Casimir bounds for Cu₄Ni₂ as a doubly bridged pair of triangles

Sites 1, 2, 5, 6 are Cu²⁺ (s = 1/2); sites 3, 4 are Ni²⁺ (s = 1). H = Σ J Sᵢ·Sⱼ over 8 bonds (model values, cm⁻¹):
J = 40 on 1–2, 5–6
J = 20 on 1–3, 2–3, 3–4, 4–5, 4–6
J = 10 on 2–5
Bound E₀, the lowest of its 144 energies, by splitting H into solvable pieces.

Bounds are rounded outwards (lower ones down, upper ones up). Gaps, the slack and its shares come from the printed numbers.

If H is a sum of pieces, E₀ is at least the sum of their lowest eigenvalues. S(A) sums the spins on the sites A, so S(A)² = Σ s(s+1) + 2Σ Sᵢ·Sⱼ. Two such spins of sizes a and b, coupled to c (written a ⊗ b → c), have S(A)·S(B) = [c(c+1) − a(a+1) − b(b+1)]/2. Images are under (1 6)(2 5)(3 4).

Minimizing each bond, E₀ ≥ −2×40×(1/2)×(1/2 + 1) − 4×20×(1/2)×(1 + 1) − 10×(1/2)×(1/2 + 1) − 20×1×(1 + 1) = −187.5. That would need S₂·S(1,3,5) = −2×0.75 − 1 = −2.5, below its minimum −1.5.

A star is a site with some of its neighbours. A linear program shares the couplings among stars:
  5 S₂·S(1,3,5) ≥ −5×(1/2)×(2 + 1) = −7.5; likewise S₅·S(2,4,6)
  20 S₁·S(2,3) ≥ −20×(1/2)×(3/2 + 1) = −25; likewise S₆·S(4,5)
  15 S₂·S(1,3) ≥ −15×(1/2)×(3/2 + 1) = −18.75; likewise S₅·S(4,6)
  20 S₃·S₄ ≥ −20×1×(1 + 1) = −40
Pairs in several pieces get their full J: 20 + 15 + 5 = 40 on 1–2; 15 + 5 = 20 on 2–3; 2×5 = 10 on 2–5 (and pairs equivalent by symmetry). So E₀ ≥ −2×7.5 − 2×25 − 2×18.75 − 40 = −142.5. Triangles such as S(1,2,3)² gain nothing. Bicliques such as S(2,4)·S(3,5) gain nothing.

S(A)², S(B)² and S(A)·S(B) commute, so mixed pieces are solvable too, bonded or not:
  5 S(1,2)·S(3,5) + 7.5 S(1,2)² is least at 0 ⊗ 3/2 → 3/2: 5×0 + 7.5×0 = 0 [2 images]
  10 S₃·S(1,2,4) + 2.5 S(1,2,4)² is least at 1 ⊗ 2 → 1: 10×(−3) + 2.5×6 = −15 [2 images]
  5 S₃·S(1,2) + 5 S(1,2)² is least at 1 ⊗ 1 → 0: 5×(−2) + 5×2 = 0 [2 images]
  −5 S₃·S(5,6) + 2.5 S(5,6)² is least at 1 ⊗ 1 → 2: −5×1 + 2.5×2 = 0 [2 images]
  5 S₁·S₂ ≥ −5×(1/2)×(1/2 + 1) = −3.75; likewise S₅·S₆
  −5 S₁·S₅ ≥ −5×(1/2)×(1/2) = −1.25; likewise S₂·S₆
Pairs in several pieces get their full J: 15 + 10 + 3×5 = 40 on 1–2; 10 + 2×5 = 20 on 1–3, 2–3; 5 − 5 = 0 on 1–4, 1–5, 2–4; 2×5 = 10 on 2–5; 2×10 = 20 on 3–4 (and pairs equivalent by symmetry). Subtract the squares' s(s+1) terms, 70×0.75 + 5×2 = 62.5. So E₀ ≥ −2×15 − 2×3.75 − 2×1.25 − 62.5 = −102.5.

Any state's mean energy bounds E₀ from above. A collinear state with 2, 4 down frustrates 1–3, 5–6 and gives −20 − 4×10 − 2.5 + 2×10 = −42.5. In a coupled state Sᵢ acts as gᵢS(A) (projection theorem), with g = 1 at first. Joining A to B adds the energy K times the product S(A)·S(B), where K = Σ J gᵢgⱼ over the bonds between them:
  S₅ with S₆, 1/2 ⊗ 1/2 → 0: product (0 − 0.75 − 0.75)/2 = −0.75, K = 40, energy −30.
  S₁ with S₂, 1/2 ⊗ 1/2 → 0: product (0 − 0.75 − 0.75)/2 = −0.75, K = 40, energy −30.
  S₃ with S₄, 1 ⊗ 1 → 0: product (0 − 2 − 2)/2 = −2, K = 20, energy −40.
So E₀ ≤ −2×30 − 40 = −100, with S = 0.

method | certified E₀ | relative gap to −100.4203
8 bonds | ≥ −187.50 | 87%
+ 18 stars | ≥ −142.50 | 42%
+ 2 triangles | ≥ −142.50 | 42%
+ 1 biclique | ≥ −142.50 | 42%
12 pieces as above | ≥ −102.50 | 2.1%
SDP, ⟨O†O⟩ ≥ 0 for O linear in the spins (9 moments, <0.1 s) | ≥ −127.51 | 27%
SDP, O quadratic (47 moments, <0.1 s) | ≥ −100.4292 | 0.0089%
collinear | ≤ −42.50 | 58%
coupled | ≤ −100.00 | 0.42%
diagonalization (blocks ≤ 13, <0.1 s) | −100.4204 to −100.4203 | 0

Uncertified ⟨Sᵢ·Sⱼ⟩, averaged over images, in the ground state (coupled state in brackets): −0.736 (−0.750) on 1–2, −0.018 (0.000) on 1–3, −0.0003 (0.000) on 2–3, −0.089 (0.000) on 2–5, −1.995 (−2.000) on 3–4. The last split's slack, −100.4203 + 102.5 = 2.0797, divides among its pieces by how far their means in that state (from unrounded correlations) exceed their minima:
piece | mean | minimum | share with images
−5 S₁·S₅ | −0.387 | −1.25 | 83%
5 S₁·S₂ | −3.681 | −3.75 | 7%
5 S(1,2)·S(3,5) + 7.5 S(1,2)² | 0.056 | 0 | 5%
5 S₃·S(1,2) + 5 S(1,2)² | 0.045 | 0 | 4%
10 S₃·S(1,2,4) + 2.5 S(1,2,4)² | −14.997 | −15 | <0.5%
−5 S₃·S(5,6) + 2.5 S(5,6)² | 0.003 | 0 | <0.5%
Rounding makes the shares total 99%.

Diagonalization finds S = 0 for the ground state. It puts other total spins, led by 1, above −81.08, so at least 19.3403 cm⁻¹ higher.